Delsarte–Yudin bounds for 114 particles on the sphere S² with the inverse-cube repulsion 1/r³

N = 114 classical particles lie on the unit sphere in ℝ³, and r is the chord between two. The energy E sums 1/r³ over all 6441 pairs, and E₀ is its minimum.

Bounds are rounded outwards (lower ones down, upper ones up). Gaps come from the printed bounds.

With t = x·y = 1 − r²/2, a pair has f(t) = 1/(2 − 2t)^(3/2). The zonal polynomials of S² are P₁ = t, P₂ = (3t² − 1)/2, P₃ = (5t³ − 3t)/2, P₄ = (35t⁴ − 30t² + 3)/8, P₅ = (63t⁵ − 70t³ + 15t)/8, P₆ = (231t⁶ − 315t⁴ + 105t² − 5)/16, P₇ = (429t⁷ − 693t⁵ + 315t³ − 35t)/16, … By the addition theorem, each structure factor S_k = 1 + (1/57) Σ_pairs P_k(t) is a sum of squares. For h = Σ c_k P_k,
E = 6498 c₀ − 57 h(1) + Σ_pairs (f − h) + 57 Σ_(k≥1) c_k S_k,
so E₀ ≥ 6498 c₀ − 57 h(1) if h ≤ f and c₁, c₂, … ≥ 0.

Where should h touch f? The uniform moments are ⟨t^j⟩ = 0, 1/3, 0, 1/5, 0, 1/7, 0, 1/9, 0, … If S₁ to S_m vanished, a particle's 113 partners would have Σ t^j = 114⟨t^j⟩ − 1 = −1, 37, −1, 109/5, −1, 107/7, −1, 35/3, −1, … up to j = m. Rule m, the Gauss or Radau quadrature for these sums, puts w partners at each root t of a polynomial. As f's derivatives are nonnegative, its Hermite interpolant there is an h ≤ f. Each has c_k ≥ 0, and proves E₀ ≥ 57 Σ w f. The last column is the rule's own 1 + Σ w P_(m+1)(t), which no real configuration can make negative. The table skips some m, and its entries are calculated from the unrounded t and w.
m | polynomial | t (w) | f(t) | lower bound | S_(m+1)
1 | 113t + 1 | −0.009 (113) | 0.3489 | 2247 | −55
2 | (t + 1)(28t − 9) | −1 (28.24), 9/28 (84.76) | 0.1250, 0.6325 | 3256 | −61
3 | 55t² + t − 18 | −0.581 (56.48), 0.563 (56.52) | 0.1778, 1.224 | 4516 | −42
4 | (t + 1)(45t² − 17t − 9) | −1 (12.55), −0.297 (57.88), 0.674 (42.58) | 0.1250, 0.2395, 1.903 | 5496 | −45
6 | (t + 1)(595t³ − 235t² − 255t + 47) | −1 (7.05), −0.580 (37.11), 0.169 (43.82), 0.805 (25.02) | 0.1250, 0.1781, 0.4669, 4.116 | 7462 | −37
7 | 1715t⁴ + 70t³ − 1440t² − 30t + 141 | −0.863 (19.62), −0.347 (36.78), 0.326 (36.8), 0.843 (19.8) | 0.1391, 0.2262, 0.6389, 5.671 | 8370 | −30
13 | degree 7 | −0.950 (7.25), −0.746 (15.67), −0.416 (21.4), −0.017 (23.43), 0.383 (21.44), 0.714 (15.83), 0.924 (7.98) | 0.1298, 0.1533, 0.2098, 0.3448, 0.7287, 2.312, 17.01 | 11619 | −20
18 | degree 10 | −1 (1.06), −0.932 (6.41), …, 0.576 (13.9), 0.791 (10.4), 0.936 (6.05) | 0.1250, 0.1316, …, 1.282, 3.700, 21.95 | 12225.7 | −3.9
19 | degree 10 | −0.980 (3), −0.892 (7.01), …, 0.580 (13.66), 0.792 (10.3), 0.936 (6.03) | 0.1269, 0.1359, …, 1.300, 3.727, 22.00 | 12229.8 | 11
At m = 20, the rule has a root outside (−1, 1). Rule 19 has S₂₁ = 18, S₂₂ = −11, S₂₃ = −3.6, S₂₄ = 2.0, S₂₅ = −2.2.

For an explicit h of degree 6, round the nodes to −1, −0.6, −0.6, 0.2, 0.2, 0.8, 0.8 (doubled where h is tangent). Calculated unrounded and shown to 5 decimals, f's divided differences are
order 0: 0.125, 0.17469, 0.17469, 0.49411, 0.49411, 3.95285, 3.95285
order 1: 0.12423, 0.16377, 0.39927, 0.92645, 5.76457, 29.64635
order 2: 0.09886, 0.29436, 0.65898, 8.06353, 39.80297
order 3: 0.16292, 0.45577, 5.28897, 52.89907
order 4: 0.24404, 3.45229, 34.00721
order 5: 1.78236, 21.82495
order 6: 11.13477
h = 0.125 + 0.12423(t + 1) + 0.09886(t + 1)(t + 0.6) + 0.16292(t + 1)(t + 0.6)² + 0.24404(t + 1)(t + 0.6)²(t − 0.2) + 1.78236(t + 1)(t + 0.6)²(t − 0.2)² + 11.13477(t + 1)(t + 0.6)²(t − 0.2)²(t − 0.8)
= 0.24702 + 1.29005t + 1.07609t² − 6.43905t³ − 4.56475t⁴ + 12.91713t⁵ + 11.13477t⁶
= 1.28345 + 2.96254 P₁ + 3.41124 P₂ + 3.16533 P₃ + 2.42721 P₄ + 1.64027 P₅ + 0.77124 P₆.
Here f − h = (t + 1)(t + 0.6)²(t − 0.2)²(t − 0.8)² f⁽⁷⁾(ξ)/5040 ≥ 0, h(1) = 15.6613 and E₀ ≥ 7447.

Rule 19 violates S₂₂ ≥ 0. Linear programs go further, with h ≤ f proved in interval arithmetic.
degree | k > 19 held at S_k ≈ 0 | nearest shells t (w) with w ≥ 0.01, uncertified | lower bound | next S_k ≤ −0.002 (k ≤ 48) | seconds
22 | 22 | 0.581 (13.61), 0.792 (10.28), 0.936 (6.03) | 12230.3 | S₂₃ = −14 | 0.2
23 | 22, 23 | 0.583 (13.47), 0.792 (10.25), 0.936 (6.02) | 12231.3 | S₂₄ = −13 | 0.2
24 | 22, 23, 24 | 0.586 (13.1), 0.793 (10.18), 0.936 (6.01) | 12232.9 | S₂₅ = −11 | 0.2
25 | 22, 23, 24, 25 | 0.594 (12.13), 0.794 (10.08), 0.936 (6) | 12234.8 | S₂₆ = −9.7 | 0.2
48 | 21, 22, 23, 24, 25, 26, 27, 28, 29, 30, 31, 32, 33, 37, 38, 39, 43, 44, 45, 46, 47, 48 | 0.756 (5.46), 0.815 (5.65), 0.937 (5.87) | 12253.6 | – | 0.6

The best of 1000 numerical descents has, numerically, the point group C2, 57 kinds of site and the Delaunay coordinations 5 (×12), 6 (×102), with t from −1 to 0.947. Its verified energy gives 12253.6 ≤ E₀ ≤ 12320.5. Relative to the upper bound, the gap is 82% at degree 1, 74% at 2, 63% at 3, 55% at 4, 39% at 6, 32% at 7, 5.7% at 13, 0.77% at 18, 0.74% at 19, 0.73% at 22, 0.72% at 23, 0.71% at 24, 0.70% at 25 and 0.54% at 48.

Of the remaining gap of 66.9, Σ (f − h) supplies 52.8% (all shares are uncertified, and from unrounded values). Here the trial's pairs are assigned to the relaxed optimum's nearest shell in t, for the first 7 of 21:
r | partners, relaxed | partners, trial | share of gap
0.355 | 5.87 | 5.89 | 49.3%
0.608 | 5.65 | 5.75 | 2.6%
0.698 | 5.46 | 5.51 | 0.3%
0.909 | 10.3 | 10.07 | 0.1%
1.016 | 4.54 | 4.25 | under 0.1%
1.087 | 0.78 | 2.6 | under 0.1%
1.182 | 11.9 | 8.39 | under 0.1%
The S_k supply 47.2%, with 24.7% from those that the next table leaves out. Forbidding P_k at degree 48 adds the last column to the relative gap. A 0 means zero within the solvers' tolerance.
k | c_k | relaxed S_k | trial S_k | share of gap | loss
1 | 7.44 | 0 | 4.1×10⁻⁸ | under 0.1% | 90%
2 | 10.4 | 0 | 0.00010 | 0.1% | 78%
14 | 1.68 | 0 | 0.026 | 3.8% | 4.3%
17 | 0.238 | 0 | 0.070 | 1.4% | 0.73%
18 | 0.0690 | 0 | 0.40 | 2.3% | 0.13%
19 | 0 | 2.9 | 6.7 | 0% | 0
20 | 0 | 14 | 6.5 | 0% | 0
21 | 0.0350 | 0 | 1.2 | 3.6% | 0.023%
22 | 0.0838 | 0 | 1.0 | 7.2% | 0.11%
24 | 0.154 | 0 | 0.31 | 4.1% | 0.10%

No slack term can exceed the gap, so a ground state has every r ≥ 0.19 (by interval bounds on the last f − h; the trial's least is 0.326) and S₁ ≤ 66.9/(57c₁) ≤ 0.16, or |Σx| ≤ 4.3.